The one-dimensional exponential model of [He–He–H]⁺

Four electrons on a continuous line repel by w(r) = exp(−r/2), in atomic units. Fixed nuclei of charges 2, 2 and 1 at x = −2, 0 and 2 attract each with v(x) = −2 exp(−|x + 2|/2) − 2 exp(−|x|/2) − exp(−|x − 2|/2). E is the lowest singlet, and E′ the lowest triplet. Nuclear repulsion is not included.

Bounds, including those on v and orbital energies, are rounded outwards (lower ones down, upper ones up). Gaps come from the printed numbers.

Cutting the line at ±12 with Neumann conditions can only lower E, and v ≥ −0.020 outside. With one, two, three or four electrons out there, their repulsion dropped and the rest bounded as below, the energy is at least −5.723 − 0.020 = −5.743, −4.530 − 2 × 0.020 = −4.570, −2.560 − 3 × 0.020 = −2.620 or −4 × 0.020 = −0.080. So a lower bound for |x| < 12 holds on the whole line, up to −5.743.

At the nuclei, v(−2) = −2 − 2 exp(−1) − exp(−2) = −2.871, v(0) = −2 exp(−1) − 2 − exp(−1) = −3.104 and v(2) = −2 exp(−2) − 2 exp(−1) − 1 = −2.006. Inside the cuts, orbitals 1 to 4 have energies of at least −2.560, −2.009, −1.454, −0.961. Dropping w gives E ≥ −2 × 2.560 − 2 × 2.009 = −9.138.

A preliminary trial state gives E ≤ −6.49. Bazley's inequality w ≥ P[P(w + c)⁻¹P]⁻¹P − c holds for any projection P and shift c > 0. If P keeps the orbital products with energy under the cutoff −6.49 + 6c, all others stay at or above −6.49, and a finite matrix gives the bound. Projected singly, the pairs in the orbitals (1,1,2,2), even or odd under exchange, would trade means for harmonic means:
pair | number | ⟨w⟩ | 1/⟨1/(w + 0.15)⟩ − 0.15
(1,1) even | 1 | 0.629 | 0.559
(1,2) odd | 3 | 0.508 − 0.129 ≈ 0.379 | 0.333
(1,2) even | 1 | 0.508 + 0.129 ≈ 0.637 | 0.567
(2,2) even | 1 | 0.488 | 0.365
First order is about −9.138 + 0.629 + 3 × 0.379 + 0.637 + 0.488 ≈ −6.247. The cutoff −5.59 keeps 97 singlets and gives −6.515. The best trial state's main configurations in the first eight orbitals have these uncertified weights.
orbitals | energy | in that matrix's lowest state | in the best trial state
(1,1,2,2) | −2 × 2.560 − 2 × 2.009 = −9.138 | 0.7392 | 0.7324
(1,1,2,4) | −2 × 2.560 − 2.009 − 0.961 = −8.090 | 0.1167 | 0.1197
(1,2,2,3) | −2.560 − 2 × 2.009 − 1.454 = −8.032 | 0.0761 | 0.0766
(1,1,2,3) | −2 × 2.560 − 2.009 − 1.454 = −8.583 | 0.0447 | 0.0459
(1,1,3,3) | −2 × 2.560 − 2 × 1.454 = −8.028 | 0.0133 | 0.0139
(1,2,3,4) | −2.560 − 2.009 − 1.454 − 0.961 = −6.984 | 0.0019 | 0.0020
(1,1,3,4) | −2 × 2.560 − 1.454 − 0.961 = −7.535 | 0.0013 | 0.0015
all others | – | 0.0068 | 0.0080

Rayleigh–Ritz with walls at ±12 gives upper bounds, and gaps are relative to w's effect, 2.64.
c | cutoff | Neumann states | lower | upper | gap | time
0.15 | −5.59 | 97 | −6.515 | −6.499 | 0.61% | 70 ms
0.3 | −4.69 | 250 | −6.5083 | −6.5001 | 0.31% | 0.11 s
0.5 | −3.49 | 699 | −6.5050 | −6.5006 | 0.17% | 0.33 s
So −6.5050 ≤ E ≤ −6.5006. Removing electrons in turn (the least spin is lowest, by Lieb–Mattis) leaves [He–He–H]²⁺ in [−5.7213, −5.7201], costing 0.7793 to 0.7849, then [He–He–H]³⁺ in [−4.52962, −4.52959], costing 1.19048 to 1.19171, then [He–He–H]⁴⁺ in [−2.55935, −2.55934], costing 1.97024 to 1.97028.

The same method encloses the other state.
state | bound without w (inside the cuts) | main orbitals and weight | lower | upper | minus E
lowest triplet | −8.583 | (1,1,2,3), 76% | −6.2426 | −6.2387 | [0.2580, 0.2663]

Moving the three nuclei gives:
spacings | nuclear repulsion | that plus E | E′ − E
1, 1 | 6w(1) + 2w(2) = 4.3749 | [−3.3343, −3.3282] | [0.3757, 0.3873]
1.5, 1.5 | 6w(1.5) + 2w(3) = 3.2805 | [−3.8236, −3.8185] | [0.3309, 0.3453]
2, 2 | 6w(2) + 2w(4) = 2.47795 | [−4.0271, −4.0226] | [0.2580, 0.2663]
2.5, 2.5 | 6w(2.5) + 2w(5) = 1.8832 | [−4.0939, −4.0866] | [0.1845, 0.1984]
3.5, 3.5 | 6w(3.5) + 2w(7) = 1.1030 | [−4.0706, −4.0638] | [0.0980, 0.1143]
So along this path the total has a local minimum between (2, 2) and (3.5, 3.5).